From D towards DQG, one inequality at a time: quartet FeN, (11e, 8o)

The bond length is set to 1.54 Å. H is the Coulomb Hamiltonian of 11 electrons in the 8 natural orbitals of a ⁴B₂ CASSCF/cc-pVDZ solution, with 11 inner orbitals (7 a₁, 2 b₁, 2 b₂) kept full. This finite model is defined by its integrals in double precision, and its lower bounds say nothing about the continuum.

Orbitals (C2v labels; main atomic weights):
1 (a₁): Fe 3dδ
2 (a₁): σ; N 2p 55%, Fe 3d 39%
3 (b₁): π; N 2p 64%, Fe 3d 33%
4 (b₂): π; Fe 3d 53%, N 2p 46%
5 (b₁): π*; Fe 3d 66%, N 2p 28%
6 (a₁): σ*; Fe 3d 46%, N 2p 26%
7 (a₂): Fe 3dδ
8 (b₂): π*; N 2p 51%, Fe 3d 47%

The determinant Φ with occupations |22221110⟩ and unpaired spins up lies at −1316.5773 hartree. E is H's lowest quartet eigenvalue, in millihartree (mEh) from there, and −E will be called the correlation energy. Starting from the D lower bound, how much does each short violated inequality of type Q or G buy?

Energy bounds are rounded outwards (lower ones down, upper ones up). The gaps and percentages that follow come from the printed numbers.

⟨H⟩ is linear in the one- and two-electron density matrices (the moments), so its minimum under conditions that every state obeys is a lower bound, here certified in interval arithmetic. The minimizing moments are called the optimum. With annihilators a, occupations n = a†a and their total N, ⟨B†B⟩ ≥ 0 for any linear combination B of monomials aa (D), a†a† (Q) or a†a (G). With S_z = S = 3/2, the sum rules are ⟨X(N↑ − 7)⟩ = ⟨X(N↓ − 4)⟩ = ⟨XS₊⟩ = 0 for X = 1 or a†a.

Full CI (126 ⁴B₂ functions) gives a state Ψ with the leading weights |22221110⟩ 0.813, |22201112⟩ 0.064, |22211111⟩ 0.037, |22112111⟩ 0.030, |21211211⟩ 0.022, |21122210⟩ 0.014 and occupations 1.993, 1.952, 1.942, 1.762, 1.054, 1.046, 1.004, 0.247. Another quartet lies only about 30 mEh higher, so an optimum may resemble a mixture of states more than Ψ. Ψ proves E ≤ −157.14 and is numerically exact, so a lower bound's gap to that is its own slack. D gives E ≥ −8700.7, a gap of 5437% of the correlation energy, and DQG gives E ≥ −176.54 (12%, in 0.6 s). Each step below finds a few monomials that expose a violation in the last optimum, imposes the condition on all their combinations (a small block of its matrix), and minimizes again. Progress is given as a share of the way from D to DQG. Moments are uncertified, and those of the D optimum include the occupations 0.085, 0.046, 0.067, 4.901, 0.066, 0.025, 1.054, 4.756.

Step 1. The optimum violates G on orbitals 4 [π] and 8 [π*]. For B = a†₄↑a₈↑, B†B = (1−n₄↑)n₈↑ = n₈↑ − n₄↑n₈↑ has the mean 0.116 in Ψ, but −16.795 in that optimum. Then E ≥ −8671.1, up by 29.6, and 0.3% of the way.

Step 2. The optimum violates G on orbitals 4 [π] and 7 [Fe 3dδ]. For B = a†₇↑a₄↑, B†B = n₄↑(1−n₇↑) = n₄↑ − n₄↑n₇↑ has the mean 0.013 in Ψ, but −8.949 in that optimum. Then E ≥ −8643.7, up by 27.4, and 0.7% of the way.

Step 3. The optimum violates G on orbitals 1 [Fe 3dδ] and 4 [π]. For B = a†₁↑a₄↑, B†B = (1−n₁↑)n₄↑ = n₄↑ − n₁↑n₄↑ has the mean 0.002 in Ψ, but −6.239 in that optimum. Then E ≥ −8614.1, up by 29.6, and 1.0% of the way.

Step 4. The optimum violates G on orbitals 3, 4 [π]. For B = a†₄↑a₃↑, B†B = n₃↑(1−n₄↑) = n₃↑ − n₃↑n₄↑ has the mean 0.116 in Ψ, but −4.431 in that optimum. Then E ≥ −8592.2, up by 21.9, and 1.3% of the way.

Step 5. The optimum violates G on orbitals 3 [π] and 8 [π*]. For B = a†₈↑a₃↑, B†B = n₃↑(1−n₈↑) = n₃↑ − n₃↑n₈↑ has the mean 0.855 in Ψ, but −4.839 in that optimum. Then E ≥ −8547.9, up by 44.3, and 1.8% of the way.

Step 6. The optimum violates G on orbitals 3 [π] and 7 [Fe 3dδ]. For B = a†₇↑a₃↑, B†B = n₃↑(1−n₇↑) = n₃↑ − n₃↑n₇↑ has the mean 0.013 in Ψ, but −3.155 in that optimum. Then E ≥ −8543.2, up by 4.7, and 1.8% of the way.

Step 7. The optimum violates G on orbitals 4 [π] and 7 [Fe 3dδ]. For B = a†₄↑a₇↓, B†B = (1−n₄↑)n₇↓ = n₇↓ − n₄↑n₇↓ has the rounded mean 0.000 in Ψ, but −3.086 in that optimum. Then E ≥ −8537.2, up by 6.0, and 1.9% of the way.

Step 8. The optimum violates G on orbitals 4 [π] and 8 [π*]. For B = a†₄↓a₈↓, B†B = (1−n₄↓)n₈↓ = n₈↓ − n₄↓n₈↓ has the mean 0.098 in Ψ, but −3.115 in that optimum. Then E ≥ −8524.1, up by 13.1, and 2.1% of the way.

Step 9. The optimum violates G on orbitals 1 [Fe 3dδ] and 4 [π]. For B = a†₄↑a₁↓, B†B = n₁↓(1−n₄↑) = n₁↓ − n₁↓n₄↑ has the mean 0.116 in Ψ, but −3.702 in that optimum. Then E ≥ −8502.7, up by 21.4, and 2.3% of the way.

Step 10. The optimum violates G on orbitals 1 [Fe 3dδ] and 3 [π]. For B = a†₃↑a₁↑, B†B = n₁↑(1−n₃↑) = n₁↑ − n₁↑n₃↑ has the mean 0.003 in Ψ, but −2.925 in that optimum. Then E ≥ −8481.3, up by 21.4, and 2.6% of the way.

Some later steps, taken in the same way:
step | type | the block's lowest eigenvalue | E ≥ | of the way | gap over −E
15 | G | −5.9 | −8283.0 | 4.9% | 5171%
20 | G | −2.6 | −8176.8 | 6.1% | 5104%
30 | G | −1.4 | −7918.7 | 9.2% | 4939%
40 | G | −1.4 | −7556.8 | 13% | 4709%

At step 10, withdrawing the block of step 1, 2, 3, 4, 5, 6, 7, 8, 9 or 10 would cost 190.2, 123.3, 99.4, 98.5, 84.7, 28.7, 46.0, 40.3, 29.3 or 21.4 mEh. After step 40, the whole matrices still have an eigenvalue of −1.4 in Q and −8.2 in G.